The ground-state spin of Fe₉ as a 9-site fragment of the triangular lattice

All 9 sites are Fe³⁺ (s = 5/2). H = Σ J Sᵢ·Sⱼ over 14 bonds (model values, cm⁻¹):
J = 30 on 1–3, 2–4, 3–4, 3–5, 3–6, 4–6, 4–7, 5–6, 5–8, 6–7, 6–8, 6–9, 7–9, 8–9
Without diagonalizing, which total spin from 1/2 to 45/2 has the least energy E(S)? M is the total Sᶻ.

Bounds, including those in the coupled state's steps, are rounded outwards (lower ones down, upper ones up) unless marked “about”. Differences and the percentage come from the printed bounds.

Lieb–Mattis fails on the loop 3–4–6–3, with its 3 antiferromagnetic bonds. A best collinear state turns 2, 3, 7, 8 down and frustrates 4–6, 5–6, 6–9, for an energy −2625 + 2×562.5 = −1500 and |M| = 5/2.

S(A) sums the spins on the sites A, and a ⊗ b → c gives the sizes of two spins and of their sum. In a coupled state Sᵢ acts as gᵢS(A) (projection theorem), with g = 1 at first. Joining A to B adds the energy K times the product S(A)·S(B), where K = Σ J gᵢgⱼ over the bonds between them:
  Align S(3,7,8) to 15/2: g = 1/3.
  Align S(4,5,9) to 15/2: g = 1/3.
  S₁ with S(3,7,8), 5/2 ⊗ 15/2 → 5: product (30 − 8.75 − 63.75)/2 = −21.25, K = 30×(1/3) = 10, energy −212.5; g scales by (8.75 − 21.25)/30 = −5/12 and 17/12.
  S(1,3,7,8) with S₆, 5 ⊗ 5/2 → 11/2: product (35.75 − 30 − 8.75)/2 = −1.5, K = 3×30×(17/36) = 42.5, energy −63.75; g scales by (30 − 1.5)/35.75 = 114/143 and 29/143.
  S(1,3,6,7,8) with S₂, 11/2 ⊗ 5/2 → 8: product (72 − 35.75 − 8.75)/2 = 13.75, K = 0, energy 0; g scales by (35.75 + 13.75)/72 = 11/16 and 5/16.
  S(1,2,3,6,7,8) with S(4,5,9), 8 ⊗ 15/2 → 1/2: product (0.75 − 72 − 63.75)/2 = −67.5, K = 30×(5/16)×(1/3) + 6×30×(323/1248)×(1/3) + 3×30×(29/208)×(1/3) = 2375/104, energy < −1541.46.
So min E ≤ −212.5 − 63.75 − 1541.46 < −1817.7, with S = 1/2. A matrix-product state certifies E(1/2) ≤ −1892.7. Any sector with a lower bound above that is out.

Split H − 150M into solvable pieces, whose minima add up to a lower bound. M′ is a piece's own M:
  18 S₁·S₃ − 54M′ is least at 5/2 ⊗ 5/2 → 2: 18×(−5.75) − 54×2 = −211.5; likewise S₂·S₄
  12 S₃·S₄ − 12M′ is least at 5/2 ⊗ 5/2 → 0: 12×(−8.75) − 12×0 = −105
  6 S₃·S₅ − 12M′ is least at 5/2 ⊗ 5/2 → 1: 6×(−7.75) − 12×1 = −58.5; likewise S₄·S₇
  12 S₅·S₈ − 24M′ is least at 5/2 ⊗ 5/2 → 1: 12×(−7.75) − 24×1 = −117; likewise S₇·S₉
  18 S₈·S₉ − 54M′ is least at 5/2 ⊗ 5/2 → 2: 18×(−5.75) − 54×2 = −211.5
  12 S₃·S(1,5) − 54M′ is least at 5/2 ⊗ 5 → 7/2: 12×(−11.5) − 54×(7/2) = −327; likewise S₄·S(2,7)
  9 S(3,4,6)² is least at spin 1/2: 9×0.75 = 6.75
  6 S(3,5,6)² − 18M′ is least at spin 1/2: 6×0.75 − 18×(1/2) = −4.5; likewise S(4,6,7)²
  9 S(5,6,8)² − 42M′ is least at spin 3/2: 9×3.75 − 42×(3/2) = −29.25; likewise S(6,7,9)²
  6 S(6,8,9)² − 30M′ is least at spin 3/2: 6×3.75 − 30×(3/2) = −22.5
Bonds in several pieces get their full J: 18 + 12 = 30 on 1–3, 3–4, 3–6, 5–6, 5–8, 6–8, 8–9; 2×12 + 6 = 30 on 3–5 (and bonds equivalent by symmetry). The pieces' fields total 2×54 = 108 on 1, 2; 2×54 + 18 + 2×12 = 150 on 3, 4; 54 + 42 + 24 + 18 + 12 = 150 on 5, 7; 2×42 + 30 + 2×18 = 150 on 6; 54 + 42 + 30 + 24 = 150 on 8, 9. The field missing on single spins costs at most 2×42×(5/2) = 210. Subtract the squares' s(s+1) terms, 1181.25. The sum is −2×211.5 − 105 − 2×58.5 − 2×117 − 211.5 − 2×327 + 6.75 − 2×4.5 − 2×29.25 − 22.5 − 210 − 1181.25 = −3219, so at M = S, E(S) ≥ −3219 + 150S. That reaches −1892.7 at S ≈ 8.84, and excludes S ≥ 19/2.

A moment bound minimizes ⟨H⟩ requiring only ⟨O†O⟩ ≥ 0 for spin polynomials O of a given degree (at degree 3, scalars and vectors on connected sites), and that S² acts as S(S+1) in the moments used. Optimality adds two facts about a sector's lowest state: ⟨[H, Sᵢ·Sⱼ×Sₖ]⟩ = 0, and ⟨[O, [H, O]]⟩ ≥ 0 for O = Σ c Sᵢ·Sⱼ. Certified bounds on E(S) (costs are for S = 1/2), with a dash where one wasn't run:
S | multiplets | degree 1 (20 moments, <0.1 s) ≥ | degree 2 (366, 0.2 s) ≥ | + optimality (366, 0.4 s) ≥ | + degree 3 (1683, 4 s) ≥ | trial ≤
1/2 | 26,775 | −2293.5 | −1904.4 | −1902.5 | −1895.1 | −1892.7
3/2 | 50,904 | −2280.0 | −1893.1 | −1891.4 | −1884.0 | −1879.2
5/2 | 70,146 | −2257.0 | −1872.3 | – | – | –
7/2 | 83,000 | −2224.4 | −1841.3 | – | – | –
9/2 | 88,900 | −2181.7 | −1798.7 | – | – | –
11/2 | 88,200 | −2128.3 | −1743.3 | – | – | –
13/2 | 82,005 | −2063.5 | −1673.8 | – | – | –
15/2 | 71,904 | −1985.9 | −1589.1 | – | – | –
17/2 | 59,661 | −1894.4 | −1488.1 | – | – | –
The spins not listed are already excluded.

Degree 1 removes none; degree 2 removes S = 5/2 to 17/2; optimality removes S = 3/2. E(1/2) is enclosed to 2.4 cm⁻¹ (0.13% of 1892.7). So the ground state has S = 1/2, and not the collinear 5/2. The lowest level of another spin lies between −1884 + 1892.7 = 8.7 and −1879.2 + 1895.1 = 15.9 cm⁻¹ higher. In H − hM, no higher spin crosses before h = 8.7 cm⁻¹, about 9.3 T at g = 2 (0.9337 cm⁻¹ per tesla).

Uncertified, symmetrized ⟨Sᵢ·Sⱼ⟩ at S = 1/2 in the last relaxation (trial state in brackets), for one bond of each symmetry class: −7.43 (−7.43) on 1–3, −5.61 (−5.57) on 3–4, −5.92 (−5.97) on 3–5, −1.90 (−1.93) on 3–6, −2.03 (−1.90) on 5–6, −6.41 (−6.50) on 5–8, −1.91 (−1.84) on 6–8, −6.35 (−6.39) on 8–9.